Anticommutators of three-fermion operators for the Hubbard model on a graph of seven sites and eight bonds

The number of electrons is free. H is the hopping below for each spin, plus U(n↑ − ½)(n↓ − ½) on each site. Enclose the lowest eigenvalue E₀ for
  (a) the hopping (−c₁†c₂ − 3c₁†c₃ − 3c₁†c₄ − c₂†c₅ − 3c₃†c₆ − 3c₄†c₆ − c₅†c₇ − c₆†c₇ + h.c.), with U = 16, 16, 8, 8, 8, 16, 16 site by site
  (b) the hopping (−3c₁†c₂ − 4c₁†c₃ − 4c₁†c₄ − 4c₂†c₅ − 4c₃†c₆ − 4c₄†c₆ − 4c₅†c₇ − 3c₆†c₇ + h.c.), with U = 24
  (c) the hopping (−3c₁†c₂ − c₁†c₃ − c₁†c₄ − c₂†c₅ − c₃†c₆ − c₄†c₆ − c₅†c₇ − 3c₆†c₇ + h.c.), with U = 8
  (d) the hopping (−c₁†c₂ − c₁†c₃ − c₁†c₄ − 3c₂†c₅ − c₃†c₆ − c₄†c₆ − 3c₅†c₇ − c₆†c₇ + h.c.), with U = 32, 32, 32, 32, 8, 32, 32 site by site

Bounds are rounded outwards (lower ones down, upper ones up). Percentages come from the rounded numbers as printed.

(a) For the annihilator χ of one site and spin, let ζ = 2n − 1 for the opposite spin there. Let η be (U/8)ζχ plus each neighbour's annihilator times a share of that bond's hopping. Then η†η + ηη† is the number r², the sum of the squared coefficients. With A = rχ + η and B = rχ − η, A†A + BB† = 2r(r + K), where K is the site's shares of the bonds plus half its interaction. So K ≥ −r. Take
  at c₁, η = 2ζc₁ − (1/2)c₂ − 2c₃ − 2c₄, r² = 4 + 1/4 + 4 + 4 = 49/4
  at c₂, η = 2ζc₂ − (1/2)c₁ − (1/2)c₅, r² = 4 + 1/4 + 1/4 = 9/2
  at c₃, η = ζc₃ − c₁ − c₆, r² = 1 + 1 + 1 = 3
  at c₄, η = ζc₄ − c₁ − c₆, r² = 1 + 1 + 1 = 3
  at c₅, η = ζc₅ − (1/2)c₂ − (1/2)c₇, r² = 1 + 1/4 + 1/4 = 3/2
  at c₆, η = 2ζc₆ − 2c₃ − 2c₄ − (1/2)c₇, r² = 4 + 4 + 4 + 1/4 = 49/4
  at c₇, η = 2ζc₇ − (1/2)c₅ − (1/2)c₆, r² = 4 + 1/4 + 1/4 = 9/2
Each bond's two shares add up to its hopping, so H is the sum of the K over sites and spins, and E₀ ≥ −2(7/2 + 3√2/2 + √3 + √3 + √6/2 + 7/2 + 3√2/2) = −14 − 6√2 − 4√3 − √6 ≥ −31.8630.

For an upper bound, use a product of dimers, between which hopping has mean 0. A dimer with hopping t and repulsions U and U′ has the ground-state energy −√(4t² + (U + U′)²/16), and a lone electron has −U/4. Take the dimers 1–4, 2–5 and 3–6, and one electron on each remaining site. Then E₀ ≤ −√(36 + 36) − √(4 + 36) − √(36 + 36) − 4 = −4 − 12√2 − 2√10 ≤ −27.2951.

Hence −31.8630 ≤ E₀ ≤ −27.2951, a gap of 86% of the trial energy's depth below the level of separate atoms (at −22).

(b) Take
  at c₁, η = 3ζc₁ − (3/2)c₂ − 2c₃ − 2c₄, r² = 9 + 9/4 + 4 + 4 = 77/4
  at c₂, η = 3ζc₂ − (3/2)c₁ − 2c₅, r² = 9 + 9/4 + 4 = 61/4
  at c₃, η = 3ζc₃ − 2c₁ − 2c₆, r² = 9 + 4 + 4 = 17
  at c₄, η = 3ζc₄ − 2c₁ − 2c₆, r² = 9 + 4 + 4 = 17
  at c₅, η = 3ζc₅ − 2c₂ − 2c₇, r² = 9 + 4 + 4 = 17
  at c₆, η = 3ζc₆ − 2c₃ − 2c₄ − (3/2)c₇, r² = 9 + 4 + 4 + 9/4 = 77/4
  at c₇, η = 3ζc₇ − 2c₅ − (3/2)c₆, r² = 9 + 4 + 9/4 = 61/4
So E₀ ≥ −2(√77/2 + √61/2 + √17 + √17 + √17 + √77/2 + √61/2) = −6√17 − 2√61 − 2√77 ≥ −57.9091.

Take the dimers 1–4, 2–5 and 3–6, and one electron on each remaining site. Then E₀ ≤ −√(64 + 144) − √(64 + 144) − √(64 + 144) − 6 = −6 − 12√13 ≤ −49.2666.

Hence −57.9091 ≤ E₀ ≤ −49.2666, a gap of 119% of the trial energy's depth below the level of separate atoms (at −42).

(c) Take
  at c₁, η = ζc₁ − (3/2)c₂ − (1/2)c₃ − (1/2)c₄, r² = 1 + 9/4 + 1/4 + 1/4 = 15/4
  at c₂, η = ζc₂ − (3/2)c₁ − (1/2)c₅, r² = 1 + 9/4 + 1/4 = 7/2
  at c₃, η = ζc₃ − (1/2)c₁ − (1/2)c₆, r² = 1 + 1/4 + 1/4 = 3/2
  at c₄, η = ζc₄ − (1/2)c₁ − (1/2)c₆, r² = 1 + 1/4 + 1/4 = 3/2
  at c₅, η = ζc₅ − (1/2)c₂ − (1/2)c₇, r² = 1 + 1/4 + 1/4 = 3/2
  at c₆, η = ζc₆ − (1/2)c₃ − (1/2)c₄ − (3/2)c₇, r² = 1 + 1/4 + 1/4 + 9/4 = 15/4
  at c₇, η = ζc₇ − (1/2)c₅ − (3/2)c₆, r² = 1 + 1/4 + 9/4 = 7/2
So E₀ ≥ −2(√15/2 + √14/2 + √6/2 + √6/2 + √6/2 + √15/2 + √14/2) = −3√6 − 2√14 − 2√15 ≥ −22.5778.

Take the dimers 1–2 and 6–7, and one electron on each remaining site. Then E₀ ≤ −√(36 + 16) − √(36 + 16) − 2 − 2 − 2 = −6 − 4√13 ≤ −20.4222.

Hence −22.5778 ≤ E₀ ≤ −20.4222, a gap of 34% of the trial energy's depth below the level of separate atoms (at −14).

(d) Take
  at c₁, η = 4ζc₁ − (1/2)c₂ − (1/2)c₃ − (1/2)c₄, r² = 16 + 1/4 + 1/4 + 1/4 = 67/4
  at c₂, η = 4ζc₂ − (1/2)c₁ − (5/2)c₅, r² = 16 + 1/4 + 25/4 = 45/2
  at c₃, η = 4ζc₃ − (1/2)c₁ − (1/2)c₆, r² = 16 + 1/4 + 1/4 = 33/2
  at c₄, η = 4ζc₄ − (1/2)c₁ − (1/2)c₆, r² = 16 + 1/4 + 1/4 = 33/2
  at c₅, η = ζc₅ − (1/2)c₂ − (1/2)c₇, r² = 1 + 1/4 + 1/4 = 3/2
  at c₆, η = 4ζc₆ − (1/2)c₃ − (1/2)c₄ − (1/2)c₇, r² = 16 + 1/4 + 1/4 + 1/4 = 67/4
  at c₇, η = 4ζc₇ − (5/2)c₅ − (1/2)c₆, r² = 16 + 25/4 + 1/4 = 45/2
So E₀ ≥ −2(√67/2 + 3√10/2 + √66/2 + √66/2 + √6/2 + √67/2 + 3√10/2) = −√6 − 6√10 − 2√66 − 2√67 ≥ −54.0420.

Take the dimers 1–2, 3–6 and 5–7, and one electron on each remaining site. Then E₀ ≤ −√(4 + 256) − √(4 + 256) − √(36 + 100) − 8 = −8 − 2√34 − 4√65 ≤ −51.9109.

Hence −54.0420 ≤ E₀ ≤ −51.9109, a gap of 112% of the trial energy's depth below the level of separate atoms (at −50).